Relaxation rate of a birth–death process with cooperatively repressed production

A count n = 0, 1, 2, … rises by one at rate b(n) = n²/(n² + 25) + 100/(n² + 16) (cooperative self-activation + cooperatively repressed production) and falls by one at rate d(n) = n (decay). Bound the generator's gap Δ, with no cut-off on n.

Bounds are rounded outwards (lower ones down, upper ones up), and the constant B in Hardy's inequality is rounded up. Percentages come from the printed bounds.

For any observable f, the differences f(n+1) − f(n) decay under a tridiagonal matrix whose row n is −d(n), a(n) = b(n) + d(n+1), −b(n+1). Constants drop out, so its lowest level is Δ. A positive trial vector with successive ratios v(n) gives Chen's Barta-type bound Δ ≥ inf κ(n), κ = a(n) − d(n)/v(n−1) − b(n+1)v(n).
With v = 1, κ = (n⁸ + 4n⁷ + 88n⁶ + 400n⁵ + 3144n⁴ + 13826n³ + 49597n² + 155000n + 235000)/[(n² + 16)(n² + 25)(n² + 2n + 26)(n² + 2n + 17)], and runs 1.33, 1.78, 1.87, 1.75, 1.58, 1.43, …. Its infimum is the limit n → ∞, so Δ ≥ 1.
With v = 51/50, κ runs 787/650, 1.70, 1.83, 1.74, 1.60, 1.47, …. Its least value is at n = 0, so Δ ≥ 787/650.

From π(n+1)/π(n) = b(n)/d(n+1), the equilibrium π runs 0.0076, 0.047, 0.140, 0.240, 0.255, 0.180, 0.088, 0.032, 0.0087, …, with median 4. Hardy's inequality gives Δ ≥ 1/(4B), where B is the largest product of a tail's probability and the resistance Σ1/(πb) between it and the median. From the unrounded π, the largest on each side are 0.1947 × 2.370 for n ≤ 2 and 0.1306 × 3.008 for n ≥ 6. So Δ ≥ 1/(4 × 0.462) ≥ 0.541.

To force κ ≥ x, take p(n) = b(n+1)v(n) from the pivots p(n) = a(n) − x − b(n)d(n)/p(n−1). Long values of b, d and a are shown to five digits, but used unrounded:
n | b | d | a | p at x = 1.62, rounded down | at 1.63, up
0 | 6.25 | 0 | 7.25 | 5.63 | 5.62
1 | 2617/442 | 1 | 3501/442 | 5.249 | 5.238
2 | 149/29 | 2 | 236/29 | 4.56 | 4.547
3 | 145/34 | 3 | 281/34 | 3.838 | 3.821
4 | 1153/328 | 4 | 2793/328 | 3.231 | 3.206
5 | 241/82 | 5 | 733/82 | 2.77 | 2.726
6 | 1993/793 | 6 | 7544/793 | 2.449 | 2.352
7 | 2117/962 | 7 | 9813/962 | 2.29 | 2.022
8 | 701/356 | 8 | 3905/356 | 2.47 | 1.549
9 | 1.7951 | 9 | 11.795 | – | −0.2646
As p(8) ≥ (4/3)b(9), continue with v = 4/3. Then κ(9 + j) − 1.62 is at least a ratio of polynomials with no negative coefficient, so Δ ≥ 1.62. The pivot −0.2646 shows that a finite block has a level at or below 1.63, so Δ ≤ 1.63.

The same two tests, with x optimized:
pivots kept | tail v | Δ ≥ | Δ ≤ | width over the best upper bound | seconds
2 | 21/20 | 1.46 | 5.13 | 226% | 0.6
4 | 11/10 | 1.605 | 2.92 | 81% | 0.6
6 | 11/10 | 1.6217 | 1.96 | 21% | 0.6
7 | 11/10 | 1.6232 | 1.77 | 9.0% | 0.6
9 | 11/10 | 1.62579 | 1.640 | 0.87% | 0.6
11 | 11/10 | 1.62623 | 1.62680 | 0.035% | 0.6
13 | 11/10 | 1.62626 | 1.62628 | 0.0012% | 0.6

So 1.62626 ≤ Δ ≤ 1.62628, a width of 0.0012% of the upper bound. Hardy reaches 33% of that bound, and v = 51/50 reaches 74%. The test function n has ⟨b⟩/Var n ≈ 3.81/2.33, about 1.01 times that bound (uncertified).